Building the Kantorovich potential of five electrons on 12 sites of a honeycomb lattice

A finite lattice model has five electrons, at most one per site. Along two unit vectors at 60°, the sites are A (5,0), B (3,1), C (4,1), D (1,2), E (2,2), F (4,2), G (5,2), H (0,3), J (2,3), K (3,3), L (0,4), M (1,4):

         A
      B C
   D E   F G
  H   J K
   L M

The Coulomb pair energy 60/r is rounded to w = 60, 35, 30, 23, 20, 17, 17, 15, 14, 13 at squared distances r² = 1, 3, 4, 7, 9, 12, 13, 16, 19, 21. The mean occupations are ρ = A 0.9, B 0.7, C 0.6, D 0.5, E 0.4, F 0.4, G 0.3, H 0.3, J 0.3, K 0.2, L 0.2, M 0.2. A plan is a mixture of configurations (lists of occupied sites) with these means, and V is the least mean repulsion of any plan. No quantum state with these occupations has less.

The pair energies are
   B  C  D  E  F  G  H  J  K  L  M
A 35 60 17 23 35 30 14 20 23 13 15
B    60 35 60 35 23 23 35 30 20 23
C       23 35 60 35 17 30 35 17 20
D          60 20 15 60 35 23 35 30
E             30 20 35 60 35 30 35
F                60 17 35 60 17 23
G                   13 23 35 14 17
H                      30 20 60 35
J                         60 35 60
K                            23 35
L                               60

Given any potential u on the sites, call a configuration's repulsion minus its sum of u its net energy. If c is the lowest of the 792 net energies, averaging gives V ≥ c + Σ u_i ρ_i. Start from u = 0. The lowest configurations are ABGHM, ADGKL, so V ≥ c = 35 + 30 + 14 + 15 + 23 + 23 + 23 + 13 + 17 + 35 = 228.

If every lowest configuration has at most k electrons in a set S, but ρ(S) > k, raising u on S by δ gains δ(ρ(S) − k), until a fuller configuration ties. Each step scans many sets for an S with a large gain. It lists the configurations that are lowest, then one that ties with them soonest and its present net energy.
1. S = BCEF has ρ = 2.1 but gets at most 1 from ABGHM, ADGKL. ABFHM has 2 there, at 255, so δ = 27. Now u = (0, 27, 27, 0, 27, 27, 0, 0, 0, 0, 0, 0), c = 201, V ≥ 257.7.
2. S = ACJK has ρ = 2 but gets 1 from ABFHM, ABGHM. ABGHJ has 2 there, at 246 − 27 = 219, so δ = 18. Now u = (18, 27, 45, 0, 27, 27, 0, 0, 18, 18, 0, 0), c = 183, V ≥ 275.7.
3. S = ABCDEJ has ρ = 3.4 but gets at most 3 from ABFHM, ABGHJ, ABGHK, ABGHM, ABGKL, AEGKL. ACDJL has 4 there, at 285 − 18 − 45 − 18 = 204, so δ = 21. Now u = (39, 48, 66, 21, 48, 27, 0, 0, 39, 18, 0, 0), c = 120, V ≥ 284.1.
4. S = BCDEFHM has ρ = 3.1 but gets 2 from ABGHJ, ACDJL. ABFHJ has 3 there, at 279 − 39 − 48 − 27 − 39 = 126, so δ = 6. Now u = (39, 54, 72, 27, 54, 33, 0, 6, 39, 18, 0, 6), c = 108, V ≥ 290.7.
5. S = BCDE has ρ = 2.2 but gets at most 2 from ABFHJ, ABGHJ, ACDJL, ACEHK. ABCDJ has 3 there, at 350 − 39 − 54 − 72 − 27 − 39 = 119, so δ = 11. Now u = (39, 65, 83, 38, 65, 33, 0, 6, 39, 18, 0, 6), c = 86, V ≥ 292.9.
6. S = BCEFG has ρ = 2.4 but gets at most 2 from ABCDJ, ACDJL, ACEHK. ACEGH has 3 there, at 282 − 39 − 83 − 65 − 6 = 89, so δ = 3. Now u = (39, 68, 86, 38, 68, 36, 3, 6, 39, 18, 0, 6), c = 80, V ≥ 294.1.
7. S = ABCFGK has ρ = 3.1 but gets 3 from ABCDJ, ACEGH, ACEHK, BCDGJ, BCDGM. ABCDK has 4 there, at 341 − 39 − 68 − 86 − 38 − 18 = 92, so δ = 12. Now u = (51, 80, 98, 38, 68, 48, 15, 6, 39, 30, 0, 6), c = 44, V ≥ 295.3.
8. S = BE has ρ = 1.1 but gets 1 from ABCDJ, ABCDK, ACEGH, ACEHK, BCDGJ, BCDGM. ABEFL has 2 there, at 298 − 51 − 80 − 68 − 48 = 51, so δ = 7. Now u = (51, 87, 98, 38, 75, 48, 15, 6, 39, 30, 0, 6), c = 37, V ≥ 296.
9. S = ABCFGHJKLM has ρ = 4.1 but gets 4 from ABCDJ, ABCDK, ABEFL, ACEGH, ACEHK, BCDGJ, BCDGM. ABCHJ has 5 there, at 324 − 51 − 87 − 98 − 6 − 39 = 43, so δ = 6. Now u = (57, 93, 104, 38, 75, 54, 21, 12, 45, 36, 6, 12), c = 13, V ≥ 296.6.
10. S = AFGJKM has ρ = 2.3 but gets 2 from ABCDJ, ABCDK, ABCHJ, ABEFL, ACEGH, ACEHK, BCDGJ, BCDGM. ABDFM has 3 there, at 268 − 57 − 93 − 38 − 54 − 12 = 14, so δ = 1. Now u = (58, 93, 104, 38, 75, 55, 22, 12, 46, 37, 6, 13), c = 11, V ≥ 296.9.
11. S = ACFGJKLM has ρ = 3.1 but gets 3 from ABCDJ, ABCDK, ABCHJ, ABDFM, ABDGJ, ABEFL, ACEGH, ACEHK, BCDGJ, BCDGM. ACEGL has 4 there, at 277 − 58 − 104 − 75 − 22 − 6 = 12, so δ = 1. Now u = (59, 93, 105, 38, 75, 56, 23, 12, 47, 38, 7, 14), c = 8, V ≥ 297.

No set is short now, yet the lowest configurations still can't be mixed into ρ. Maximizing over all potentials at once, a linear program, gives u = (60, 93, 115, 32, 75, 67, 24, 6, 48, 39, 1, 14), c = 2 and V ≥ 297.1. Its lowest configurations do yield a plan, which attains that bound:
probability | configuration | repulsion | sum of u
0.2 | ABDFM | 35 + 17 + 35 + 15 + 35 + 35 + 23 + 20 + 30 + 23 = 268 | 266
0.1 | ABCDK | 35 + 60 + 17 + 23 + 60 + 35 + 30 + 23 + 35 + 23 = 341 | 339
0.1 | ABCHJ | 35 + 60 + 14 + 20 + 60 + 23 + 35 + 17 + 30 + 30 = 324 | 322
0.1 | ABDFJ | 35 + 17 + 35 + 20 + 35 + 35 + 35 + 20 + 35 + 35 = 302 | 300
0.1 | ABEFL | 35 + 23 + 35 + 13 + 60 + 35 + 20 + 30 + 30 + 17 = 298 | 296
0.1 | ACEGH | 60 + 23 + 30 + 14 + 35 + 35 + 17 + 20 + 35 + 13 = 282 | 280
0.1 | ACEGL | 60 + 23 + 30 + 13 + 35 + 35 + 17 + 20 + 30 + 14 = 277 | 275
0.1 | ACEHK | 60 + 23 + 14 + 23 + 35 + 17 + 35 + 35 + 35 + 20 = 297 | 295
0.1 | BCDGJ | 60 + 35 + 23 + 35 + 23 + 35 + 30 + 15 + 35 + 23 = 314 | 312
Hence V = 0.2·268 + 0.1·341 + 0.1·324 + 0.1·302 + 0.1·298 + 0.1·282 + 0.1·277 + 0.1·297 + 0.1·314 = 297.1, which is 76.88 below the mean field, Σ_{i<j} w_ij ρ_i ρ_j = 373.98. Relative to that 76.88, the gap was 90% initially, 17% after step 3, 3.9% after step 6, 0.65% after step 9 and 0.13% after step 11.

An error in the potential leaves the bound valid, at this price:
change | a lowest configuration | change in c | change in Σ u_i ρ_i | loss
u_A + 5 | ABCDJ | −5 | 4.5 | 0.5
u_A − 5 | BCDGJ | 0 | −4.5 | 4.5
u_D + 5 | ABCDJ | −5 | 2.5 | 2.5
u_D − 5 | ABCHJ | 0 | −2.5 | 2.5
u_G + 5 | ACEGH | −5 | 1.5 | 3.5
u_G − 5 | ABCDJ | 0 | −1.5 | 1.5
u_K + 5 | ABCDK | −5 | 1 | 4
u_K − 5 | ABCDJ | 0 | −1 | 1